Mean-field theory and entanglement in the XY model in a field on a star with three arms

Each site has a spin ½ with Pauli matrices X, Y, Z, and a string is a product of these. Is the lowest energy of a product of single-site states also a lower bound on the lowest eigenvalue E₀?
  (a) H = −2X₁X₂ − 2X₁X₃ − 2X₁X₄ − 2Y₁Y₂ − 2Y₁Y₃ − 2Y₁Y₄ − 5X₁ − 5X₂ − 5X₃ − 5X₄
  (b) H = 2X₁X₂ + 2X₁X₃ + 2X₁X₄ − Y₁Y₂ − Y₁Y₃ − Y₁Y₄ − Z₁ − 2Z₂ − 2Z₃ − 2Z₄

Bounds are rounded outwards (lower ones down, upper ones up). Percentages come from the rounded numbers as printed.

(a) Such a product, with Bloch vectors (xᵢ, yᵢ, zᵢ), has the energy E = −2x₁x₂ − 2x₁x₃ − 2x₁x₄ − 2y₁y₂ − 2y₁y₃ − 2y₁y₄ − 5x₁ − 5x₂ − 5x₃ − 5x₄. Each vector has length at most 1, so with one Lagrange multiplier for each site,
  L = 11(x₁² + y₁²) + 7(x₂² + y₂²) + 7(x₃² + y₃²) + 7(x₄² + y₄²) ≤ 32,
and completing the squares gives
  2E + L + 20 = (1/7)(−2y₁ + 7y₂)² + (1/7)(−2y₁ + 7y₃)² + (1/7)(−2y₁ + 7y₄)² + (65/7)y₁² + (1/7)(−2x₁ + 7x₂ − 5)² + (1/7)(−2x₁ + 7x₃ − 5)² + (1/7)(−2x₁ + 7x₄ − 5)² + (65/7)(x₁ − 1)².
So every product of single-site states, and every mixture of them, has E ≥ −(32 + 20)/2 = −26.

Now allow entanglement, and take these blocks side by side (unnormalized, with Z = 1 on ↑):
  5|↑↑↑⟩ + 6|↑↑↓⟩ + 6|↑↓↑⟩ + 7|↑↓↓⟩ + 7|↓↑↑⟩ + 6|↓↑↓⟩ + 6|↓↓↑⟩ + 5|↓↓↓⟩ on sites 1, 2 and 4, with ⟨X₁⟩ = 71/73, ⟨Y₁⟩ = 0, ⟨X₂⟩ = ⟨X₄⟩ = ⟨X₁X₂⟩ = ⟨X₁X₄⟩ = 72/73, ⟨Y₁Y₂⟩ = ⟨Y₁Y₄⟩ = 12/73
  |↑⟩ + |↓⟩ on site 3, with ⟨X₃⟩ = 1, ⟨Y₃⟩ = 0
A term's mean is the product of its parts' means in the blocks. This gives ⟨H⟩ = −2·(72/73) − 2·(71/73) − 2·(72/73) − 2·(12/73) − 2·(12/73) − 5·(71/73) − 5·(72/73) − 5 − 5·(72/73) = −1918/73 ≤ −26.2739. That is 1.1% deeper than the bound on products. So mean-field theory gives no lower bound, and every ground state is entangled.

On any set of mutually anticommuting strings P, Σ⟨P⟩² ≤ 1, because the operator Σ⟨P⟩P has the mean Σ⟨P⟩² and squares to that same number. These inequalities can be added with weights. The weighted sets
  4 × {Y₁Y₂, X₁}
  5 × {Y₁Y₂, X₂}
  1 × {Y₁Y₃, X₁}
  5 × {Y₁Y₃, X₃}
  2 × {X₁X₄, Y₁Y₃}
  2 × {X₁X₂, Y₁Y₄}
  2 × {X₁X₃, Y₁Y₄}
  5 × {Y₁Y₄, X₄}
add up to 2⟨X₁X₂⟩² + 2⟨X₁X₃⟩² + 2⟨X₁X₄⟩² + 9⟨Y₁Y₂⟩² + 8⟨Y₁Y₃⟩² + 9⟨Y₁Y₄⟩² + 5⟨X₁⟩² + 5⟨X₂⟩² + 5⟨X₃⟩² + 5⟨X₄⟩² ≤ 26. By Cauchy–Schwarz, with each squared coupling divided by its coefficient in that sum,
  ⟨H⟩² ≤ 26·(4/2 + 4/2 + 4/2 + 4/9 + 4/8 + 4/9 + 25/5 + 25/5 + 25/5 + 25/5) = 6409/9,
so all states have ⟨H⟩ ≥ −26.6855.

Hence −26.6855 ≤ E₀ ≤ −26.2739, a gap of 1.6% of the trial energy's depth below the spectrum's mean (at 0). Numerically (uncertified) E₀ ≈ −26.4307, so the lower bound has 62% of the slack.

(b) Here E = 2x₁x₂ + 2x₁x₃ + 2x₁x₄ − y₁y₂ − y₁y₃ − y₁y₄ − z₁ − 2z₂ − 2z₃ − 2z₄. With
  L = 5(x₁² + y₁² + z₁²) + 3(x₂² + y₂² + z₂²) + 3(x₃² + y₃² + z₃²) + 3(x₄² + y₄² + z₄²) ≤ 14,
we have
  2E + L + 21/5 = (1/3)(2x₁ + 3x₂)² + (1/3)(2x₁ + 3x₃)² + (1/3)(2x₁ + 3x₄)² + x₁² + (1/3)(−y₁ + 3y₂)² + (1/3)(−y₁ + 3y₃)² + (1/3)(−y₁ + 3y₄)² + 4y₁² + (1/3)(3z₂ − 2)² + (1/3)(3z₃ − 2)² + (1/3)(3z₄ − 2)² + (1/5)(5z₁ − 1)².
So every product of single-site states has E ≥ −(14 + 21/5)/2 = −91/10 = −9.1.

Now allow entanglement, and start from the state with Z₁ = Z₂ = Z₃ = Z₄ = 1. With c = cos θ and s = sin θ, U = exp(iθG/2) has U†PU = cP + i·sPG if P anticommutes with G. Apply U in turn for
  G = X₁Y₃, c₁ = 21/29, s₁ = 20/29
  G = X₁Y₄, c₂ = 4/5, s₂ = 3/5
  G = X₁Y₂, c₃ = 4/5, s₃ = 3/5
Only products of the fixed strings have nonzero means in the starting state, so ⟨X₁X₂⟩ = −s₃ = −3/5, ⟨X₁X₃⟩ = −s₁ = −20/29, ⟨X₁X₄⟩ = −s₂ = −3/5, ⟨Y₁Y₂⟩ = c₁c₂s₃ = 252/725, ⟨Y₁Y₃⟩ = s₁c₂c₃ = 64/145, ⟨Y₁Y₄⟩ = c₁s₂c₃ = 252/725, ⟨Z₁⟩ = c₁c₂c₃ = 336/725, ⟨Z₂⟩ = c₃ = 4/5, ⟨Z₃⟩ = c₁ = 21/29, ⟨Z₄⟩ = c₂ = 4/5. This gives ⟨H⟩ = 2·(−3/5) + 2·(−20/29) + 2·(−3/5) − 252/725 − 64/145 − 252/725 − 336/725 − 2·(4/5) − 2·(21/29) − 2·(4/5) = −1454/145 ≤ −10.0275. That is 10% deeper than the bound on products, so the ground state is entangled.

The weighted sets
  5 × {X₁X₂, Z₂}
  2 × {X₁X₃, Y₁Y₂, Z₁}
  4 × {X₁X₃, Z₃}
  1 × {Y₁Y₃, Z₃}
  1 × {X₁X₄, Y₁Y₂, Z₁}
  2 × {X₁X₄, Y₁Y₃, Z₁}
  3 × {X₁X₄, Z₄}
  1 × {X₁X₂, Y₁Y₄, Z₁}
  2 × {Y₁Y₄, Z₄}
add up to 6⟨X₁X₂⟩² + 6⟨X₁X₃⟩² + 6⟨X₁X₄⟩² + 3⟨Y₁Y₂⟩² + 3⟨Y₁Y₃⟩² + 3⟨Y₁Y₄⟩² + 6⟨Z₁⟩² + 5⟨Z₂⟩² + 5⟨Z₃⟩² + 5⟨Z₄⟩² ≤ 21. By Cauchy–Schwarz,
  ⟨H⟩² ≤ 21·(4/6 + 4/6 + 4/6 + 1/3 + 1/3 + 1/3 + 1/6 + 4/5 + 4/5 + 4/5) = 1169/10,
so all states have ⟨H⟩ ≥ −10.8121.

Hence −10.8121 ≤ E₀ ≤ −10.0275, a gap of 7.8% of the trial energy's depth below the spectrum's mean (at 0). Numerically E₀ ≈ −10.1077, so the lower bound has 90% of the slack.